Zero-point isotope shift between ²³Na¹⁴N and ²³Na¹⁵N

The ³Σ⁻ state of ²³Na¹⁴N, not rotating and with electron spin ignored, is modelled in cm⁻¹ on the whole line by

H = −3.79675 d²/dx² + V, V = 9710y² − 600y³ + 200y⁴ − 200y⁵, y = 1 − e⁻ˣ < 1.

Here x = 1.4(r − 2.241) for a bond length r in Å, and the reduced mass 8.70242 u gives the kinetic coefficient K = 3.79675. V was fitted to B3LYP/def2-TZVPP energies from 1.92 to 2.89 Å (rms error 2 cm⁻¹ about its unrounded minimum) and made to keep a single well outside that range; the rounded numbers define H.

For ²³Na¹⁵N (reduced mass 9.07739 u) V is the same and K = 3.63992. With E(K) the lowest eigenvalue, bound Δ = E(3.79675) − E(3.63992), and the rms spread of r in ²³Na¹⁴N. All claims are about this model, not about experiment.

Bounds, including derived ones and any figure marked "at least", are rounded outwards (lower ones down, upper ones up). Percentages of Δ come from the printed bounds, and ⟨V⟩ is the printed upper bound less the kinetic energy.

Sturm's theorem gives V ≥ 9110y², a Morse curve, so at each K used below

E(K) ≥ √(9110K) − K/4.

This is 185.03 for ²³Na¹⁴N and 181.18 for ²³Na¹⁵N. The state exp(−px − be⁻ˣ) has kinetic energy Kp/2. For ²³Na¹⁴N, p = 50.05 and b = 50.6 give 95.01367 and ⟨V⟩ ≈ 96.03565, so E ≤ 191.04932, with energy variance 2.418. For ²³Na¹⁵N, p = 51.15 and b = 51.7 give 93.09095 and ⟨V⟩ ≈ 93.99052, so E ≤ 187.08147, with energy variance 2.219. From V ≥ 9100y², the next levels are at least 549 and 537.8. Temple's inequality subtracts 2.418/357.95 and 2.219/350.72, leaving the lower bounds 191.04255 and 187.07513.

Subtracting gives −3 ≤ Δ ≤ 10 with the Morse bound, which does not even fix the sign. But H is linear in K, so E(K) is concave, and the slope Δ/0.15683 lies between those of chords reaching a distance h further out on either side, to fictitious masses. Errors in E are then multiplied by 0.15683/h, while curvature costs more as h grows. With h = 2, the Morse formula gives E(5.79675) ≥ 228.35 and E(1.63992) ≥ 121.81, so

(228.35 − 191.04932)/2 ≤ Δ/0.15683 ≤ (187.08147 − 121.81)/2, or 2.9 ≤ Δ ≤ 5.2.

The table repeats this with three grades of bound on E, each also calculated at the fictitious masses. The last multiplies the trial state by a sextic in y (4 ms per mass), which gives [191.0473101, 191.0473103] and [187.0795606, 187.0795608] for the two real ones.

Δ from | Morse | Temple | Temple, 7 functions
subtraction | [−3, 10] | [3.961, 3.975] | [3.9677493, 3.9677497]
h = 2 | [2.9, 5.2] | [3.5, 4.9] | [3.5, 4.9]
h = 0.5 | [1.7, 5.9] | [3.80, 4.17] | [3.80, 4.17]
h = 0.1 | [−6, 14] | [3.88, 4.05] | [3.90, 4.04]
h = 0.04 | [−20, 28] | [3.88, 4.05] | [3.91, 4.03]
h = 0.007 | [−132, 137] | [3.77, 4.17] | [3.924, 4.013]

With the Morse bound, chords at h = 2 narrow the width from 328% of Δ to 58%. With Temple's, subtraction (0.35% of Δ) beats the best chords (4.3%, at h = 0.1). With 7 functions, subtraction (1.0×10⁻⁵% of Δ) beats the best chords (2.2%, at h = 0.007). The table's best ends give 3.9677493 ≤ Δ ≤ 3.9677497 cm⁻¹. The harmonic rule √9710·(√3.79675 − √3.63992) = 4.007363 is too high by at least 0.039; less the Morse term 0.15683/4 it is 3.968156, too high by at least 0.00040.

The slope dE/dK is ⟨−d²/dx²⟩. Chords to K = 3.79675 ± 0.004, with 11 functions, put it between 25.0263 and 25.0397, so Heisenberg's inequality gives Var x ≥ 1/(4·25.0397). In the other direction, the sum rule Σₙ(Eₙ − E₀)|x₀ₙ|² = 3.79675 gives Var x ≤ 3.79675/(E₁ − E₀). From V ≥ 9100y², E₂ ≥ 905, and Lehmann's method with 10 functions proves E₁ − E₀ ≥ 375.889. Dividing by the scale 1.4 Å⁻¹, the rms spread of r in ²³Na¹⁴N lies in [7.137, 7.179] pm. A grid solution has 7.158 pm, with 1.1% of the sum rule beyond n = 1 (both uncertified). The harmonic value 7.1024 pm is too low by at least 0.034 pm.

Gaps and ratios use the printed bounds unless stated. Intermediate decimals and uncertified values are each rounded from full precision, but the Morse term is subtracted from the harmonic rule as printed.